Four estimates tested against bounds for the Bose–Hubbard model on a triangular prism

The bonds ⟨ij⟩ are 1–2, 1–3, 1–4, 2–3, 2–5, 3–6, 4–5, 4–6, 5–6. N bosons have H = −Σ t(bᵢ†bⱼ + bⱼ†bᵢ) + Σ U nᵢ(nᵢ − 1)/2. On which side of the lowest eigenvalue E₀ do the usual estimates from three moments of a state φ fall?
  (a) N = 3; t = 3; U = 4; φ is built from a configuration of lowest energy
  (b) N = 3; t = 1; U = 1; φ is built from a configuration of lowest energy

Bounds are rounded outwards (lower ones down, upper ones up), while estimates and Ritz values are rounded to the nearest. Percentages come from the rounded numbers as printed.

(a) Use the symmetric wavefunction ψ of the N positions, labelled by the sites' occupations. A hop from a site with n bosons then carries a factor n. No off-diagonal element is positive, so by Perron–Frobenius some ground state is nonnegative and has every symmetry. Up to the site permutations (1 5 3 4 2 6) and (1 2)(4 5), the amplitudes (with their weights) are ψ₁ on 300000 (6), ψ₂ on 210000 (36), ψ₃ on 200100 (18), ψ₄ on 200010 (36), ψ₅ on 111000 (12), ψ₆ on 110100 (72), ψ₇ on 110001 (36). The weight w counts the configurations that share an amplitude, times N!/Π nᵢ!. H is symmetric for the squared norm Σ wψ², and ⟨H⟩ = Σ wψ(Hψ)/Σ wψ². On the amplitudes, H acts as
  (Hψ)₁ = 12ψ₁ − 18ψ₂ − 9ψ₃
  (Hψ)₂ = −3ψ₁ − 5ψ₂ − 3ψ₄ − 6ψ₅ − 6ψ₆
  (Hψ)₃ = −3ψ₁ − 2ψ₃ − 6ψ₄ − 12ψ₆
  (Hψ)₄ = −3ψ₂ − 3ψ₃ + ψ₄ − 12ψ₆ − 6ψ₇
  (Hψ)₅ = −18ψ₂ − 9ψ₇
  (Hψ)₆ = −3ψ₂ − 3ψ₃ − 6ψ₄ − 9ψ₆ − 6ψ₇
  (Hψ)₇ = −6ψ₄ − 3ψ₅ − 12ψ₆ − 6ψ₇

φ = (0, 0, 0, 0, 1, 0, 0) has Hφ = (0, −6, 0, 0, 0, 0, −3) and H²φ = (108, 30, 0, 36, 135, 36, 18). Its means of H, H² and H³ are 0/12, 1620/12, −8424/12, so its energy is η = 0, with variance σ² = 135 and third central moment κ = −702. In the span of φ and Hφ, the Ritz values are η + y ± √(y² + σ²) with y = κ/(2σ²), here −13/5 ± √(169/25 + 135) ≈ −14.506, 9.306, and φ's squared overlap with the lower state is p = [1 + y/√(y² + σ²)]/2 ≈ 0.391.

For any positive ψ, the lowest level is a weighted average of the entry-by-entry ratios Hψ/ψ, as the overlap of ψ with that nonnegative ground state shows. So the least ratio is a lower bound (Barta), while ⟨H⟩ is an upper bound. ψ = (33, 44, 46, 49, 52, 56, 58) gives Hψ = (−810, −1114, −1157, −1241, −1314, −1416, −1470), with ratios of about −24.55, −25.32, −25.15, −25.33, −25.27, −25.29, −25.34. The least gives E₀ ≥ −735/29 ≥ −25.3449, and ⟨H⟩ = (−160380 − 1764576 − 957996 − 2189124 − 819936 − 5709312 − 3069360)/(6534 + 69696 + 38088 + 86436 + 32448 + 225792 + 121104) ≤ −25.2900.

Hence −25.3449 ≤ E₀ ≤ −25.2900, a gap of 0.22% of the trial energy's depth below the best unsymmetrized configuration (at 0). Numerically (uncertified) E₀ ≈ −25.2903, so the lower bound has over 99% of the slack.

Set against that enclosure, the estimates from φ (with the Ritz values and p unrounded) are
  Weinstein, η − σ: −11.619, above E₀
  Temple, η − σ²/(β − η) with the upper Ritz value for β: −14.506, above E₀
  Davidson, which multiplies the lower Ritz value's gain on η by 2 − p: −23.343, above E₀
  connected moments, η − σ⁴/κ: 25.962, above E₀
Temple's formula has returned the lower Ritz value, an upper bound: it needs a β that is at most the second level. Weinstein's interval η ± σ always holds some level, but here not the lowest.

(b) Now
  (Hψ)₁ = 3ψ₁ − 6ψ₂ − 3ψ₃
  (Hψ)₂ = −ψ₁ − 2ψ₂ − ψ₄ − 2ψ₅ − 2ψ₆
  (Hψ)₃ = −ψ₁ − ψ₃ − 2ψ₄ − 4ψ₆
  (Hψ)₄ = −ψ₂ − ψ₃ − 4ψ₆ − 2ψ₇
  (Hψ)₅ = −6ψ₂ − 3ψ₇
  (Hψ)₆ = −ψ₂ − ψ₃ − 2ψ₄ − 3ψ₆ − 2ψ₇
  (Hψ)₇ = −2ψ₄ − ψ₅ − 4ψ₆ − 2ψ₇

φ = (0, 0, 0, 0, 1, 0, 0) has Hφ = (0, −2, 0, 0, 0, 0, −1) and H²φ = (12, 4, 0, 4, 15, 4, 2). Its means of H, H² and H³ are 0/12, 180/12, −360/12, so η = 0, with σ² = 15 and κ = −30. The Ritz values are −1 ± √(1 + 15) ≈ −5.000, 3.000, and p ≈ 0.375.

ψ = (36, 46, 47, 50, 53, 55, 57) gives Hψ = (−309, −394, −403, −427, −447, −472, −487), with ratios of about −8.58, −8.57, −8.57, −8.54, −8.43, −8.58, −8.54. The least gives E₀ ≥ −103/12 ≥ −8.5834, and ⟨H⟩ = (−66744 − 652464 − 340938 − 768600 − 284292 − 1869120 − 999324)/(7776 + 76176 + 39762 + 90000 + 33708 + 217800 + 116964) ≤ −8.5565.

Hence −8.5834 ≤ E₀ ≤ −8.5565, a gap of 0.31% of the trial energy's depth below the best unsymmetrized configuration (at 0). Numerically E₀ ≈ −8.5567, so the lower bound has over 99% of the slack.

Set against that enclosure, the estimates from φ (with the Ritz values and p unrounded) are
  Weinstein: −3.873, above E₀
  Temple: −5.000, above E₀
  Davidson: −8.125, above E₀
  connected moments: 7.500, above E₀